Be³⁺ in a spherical cavity with a harmonic potential: Temple and Lehmann bounds

In atomic units, H = −½∇² − 4/r + ½r² acts in the 3D continuum region r < 2, with ψ = 0 at r = 2. Enclose E, the lowest level with ℓ = 2. Levels are counted within that sector.

Bounds, including intermediate ones, are rounded outwards (lower ones down, upper ones up). Gaps and percentages come from the printed numbers.

If E < ρ ≤ E₂, the second level, then (H − E)(H − ρ) ≥ 0. That gives Temple's E ≥ ⟨H⟩ − variance/(ρ − ⟨H⟩) whenever ⟨H⟩ < ρ. The term ½r² is at least 0. Removing the wall at r = 2 lowers every level, to the Coulomb level n = 2 + 2 = 4, so E₂ ≥ −4²/(2·4²) = −0.5000. A share 0.29 of the kinetic energy holds −4/r above its level n = 3, −(8/9)/0.29. The other 0.71 sees the empty cavity, whose second level exceeds 10.33, so E₂ ≥ 0.71·10.33 − (8/9)/0.29 ≥ 4.269. The tangent 4/r ≤ (51/32)/r² + 128/51 turns the empty cavity's Bessel order 5/2 into 7/4. That function's second positive zero exceeds 8.073, so E₂ ≥ 8.073²/8 − 128/51 ≥ 5.636. Rounding down, take ρ = 5.6.

Put r = 2x and write the radial function as r² f(x). On 0 < x < 1,
  Hf = [−x f″ − 6f′ − (16 − 16x³)f]/(8x).
The measure is x⁶ dx, and f needs f(1) = 0. The first three basis functions are
  f₁ = 1 − x,  Hf₁ = −(5/4)/x + 2 + 2x² − 2x³
  f₂ = x − x²,  Hf₂ = −(3/4)/x − 1/4 + 2x + 2x³ − 2x⁴
  f₃ = x² − x³,  Hf₃ = −7/4 + x + 2x² + 2x⁴ − 2x⁵
i, j | ⟨fᵢ, fⱼ⟩ | ⟨fᵢ, Hfⱼ⟩ | ⟨Hfᵢ, Hfⱼ⟩
1, 1 | 1/252 | 277/27720 | 53839/720720
1, 2 | 1/360 | 941/110880 | 13331/160160
2, 2 | 1/495 | 1847/240240 | 69127/720720
1, 3 | 1/495 | 1481/205920 | 18133/205920
2, 3 | 1/660 | 9829/1441440 | 521/5005
3, 3 | 1/858 | 2257/360360 | 23585/204204

Alone, f₁ has ⟨H⟩ = 277/110 ≈ 2.518 and variance 12.484. Subtracting 12.484/3.082 ≈ 4.05 gives E ≥ −1.54.
The 2×2 secular equation 48048ε² − 567048ε + 767603 = 0 has roots 1.5599 and 10.242 (rounded up), so E ≤ 1.5599. Lehmann's vector, which maximizes the Temple bound, is near
  f = 5f₁ − 4f₂ = 5 − 9x + 4x²,
  Hf = −(13/4)/x + 11 − 8x + 10x² − 18x³ + 8x⁴,
with ⟨H⟩ = 12023/7358 ≈ 1.6340 and variance 0.8926. Subtracting 0.8926/3.966 ≈ 0.2251 gives E ≥ 1.408.
The 3×3 secular equation ε³ − 31.8407ε² + 208.349ε − 241.939 ≈ 0 has roots 1.4808, 6.9924 and 23.368 (rounded up), so E ≤ 1.4808. Lehmann's vector is near
  f = 30f₁ − 46f₂ + 19f₃ = 30 − 76x + 65x² − 19x³,
  Hf = −3/x + 153/4 − 73x + 98x² − 152x³ + 130x⁴ − 38x⁵,
with ⟨H⟩ = 136607/91820 ≈ 1.4877695 and variance 0.0496364. Subtracting 0.0496364/4.11223 ≈ 0.0120704 gives E ≥ 1.4756.

More polynomials close the gap, which is given relative to Δ = E₂ − E ≈ 5.41:
functions | Ritz upper | Temple with Ritz's vector | Lehmann lower | gap/Δ | seconds
1 | 2.6 | −1.6 | −1.6 | 0.78 | 0.002
2 | 1.56 | 1.00 | 1.41 | 0.028 | 0.003
3 | 1.4808 | 1.4644 | 1.4763 | 8.3e-4 | 0.003
4 | 1.47995 | 1.47929 | 1.47961 | 6.3e-5 | 0.004
6 | 1.47990054 | 1.47989999 | 1.47990017 | 6.8e-8 | 0.008

The lower bound that each floor gives, with three functions (the last is min Hψ/ψ for a polynomial with one node):
floor | ρ | Lehmann
free atom | −0.5 | no bound
shared kinetic energy | 4.269 | 1.47293
inverse-square tangent | 5.636 | 1.47639
local energy | 6.88 | 1.47974
At ρ = 5.6, raising the lower bound from 1.4763 to 1.47990017 closes 80% of the 3-function gap.

The sector's lowest level of H + gr² is concave in g, with slope ⟨r²⟩. Local-energy bounds put it above 1.494299 at g = 0.01, above 1.465484 at g = −0.01 and below 1.479901 at g = 0. The two chords give 1.4398 ≤ ⟨r²⟩ ≤ 1.4417.